Dicke model of 4 qubits with a direct dipole coupling

N = 4 qubits with Pauli matrices X, Y, Z couple to an untruncated mode through q = a + a† and y = ΣXᵢ/√N. In units of a's quantum,
H = a†a + 2ΣZᵢ + 0.3qy + 0.1y².
Enclose the ground energy E over all spin sectors, and ⟨q²⟩.

Bounds and percentage ranges are rounded outwards (lower ends down, upper ends up). Gaps and percentage errors come from the printed numbers.

With |A|² = A†A, a†a = |a − a†|²/4 + q²/4 − 1/2, so the commuting coordinates x = (q, y) have the potential xᵀKx/4, with K = [1, 0.6; 0.6, 0.4]. The qubits' splitting is Δ = 4. If their total spin were an oscillator (Holstein–Primakoff), the squared frequencies would be the eigenvalues of diag(1, 4)(K + diag(0, 4)), so z² − 18.6z + 16.16 = 0 and z ≈ 0.914, 17.7. The unrounded roots estimate E as (Σ√z − 5)/2 − 8 ≈ −7.919307. A product state with ⟨X⟩ = 0, and each mode in its best Gaussian state, gives E ≤ −7.900000. Ritz's method on 405 permutation-symmetric states about it gives E ≤ −7.919058, a gain of C ≈ 0.0191.

From below, subtract |A|²/4 for one operator A on each mode and each qubit, as if the ground state were a Gaussian in x.
For a: A = (a − a†) + 0.972q + 0.117y. Its commutator leaves (0.972 − 1)/2 = −0.014.
For a qubit: A = −icY + 1.979(X − y/√4) + (0.234q + 2.073y)/√4. Its own X has the weight 1.979 + (2.073 − 1.979)/4 = 2.0025, so c = 4/2.0025 ≈ 1.997503 makes the commutator supply 2Z. In the sum over the group, Σ(X − y/√N)² = N − y² and its cross terms cancel, so the group costs 4(c² + 1.979²)/4 ≤ 7.90646.
Let W's rows be the linear forms in x that end each A. What is left of K is
K + diag(0, 1.979²) − WᵀW = [0.00046, 0.001194; 0.001194, 0.005423].
That is positive semidefinite, with the nonzero pivots 4.6e-4, 0.0023, so E ≥ −0.014 − 7.90646 = −7.92046.

With more digits, and with parts of W left out:
restriction | lower bound | gap/C | time
no x in the mode's A (adiabatic) | −8.402 | 25 | 40 ms
W diagonal | −8.228 | 16 | 10 ms
no q in the qubits' A | −7.991 | 3.8 | 10 ms
no y in the mode's A | −7.9232 | 0.22 | 20 ms
no restriction | −7.919087 | 0.0015 | 10 ms
The oscillator estimate is too low by 1.1% to 1.4% of C.

Re-optimized squares give H + 0.01q² ≥ −7.90877 and H − 0.01q² ≥ −7.929632. Subtracting E ≤ −7.919058 and dividing shows 1.0288 ≤ ⟨q²⟩ ≤ 1.0574 in the ground state, where a's vacuum has 1.

With one thing changed, and C taken afresh in each row:
change | product state's energy (⟨X⟩ = 0) | oscillator estimate | E | gap/C
mode–qubit couplings × 0.25 | −7.9000000 | −7.9034162 | [−7.9028847, −7.9028834] | 4.5e-4
× 0.5 | −7.9000000 | −7.9065363 | [−7.9060677, −7.9060641] | 5.9e-4
× 0.75 | −7.900000 | −7.911800 | [−7.911435, −7.911424] | 9.6e-4
× 1.5 | −7.90000 | −7.94173 | [−7.94191, −7.94176] | 0.0036
× 2 | −7.90000 | −7.97602 | [−7.97669, −7.97615] | 0.0071
each N × 4 | −31.9000000 | −31.9193072 | [−31.9192537, −31.9192456] | 4.2e-4
each N × 20 | −159.9000000 | −159.9193072 | [−159.9192985, −159.9192949] | 1.9e-4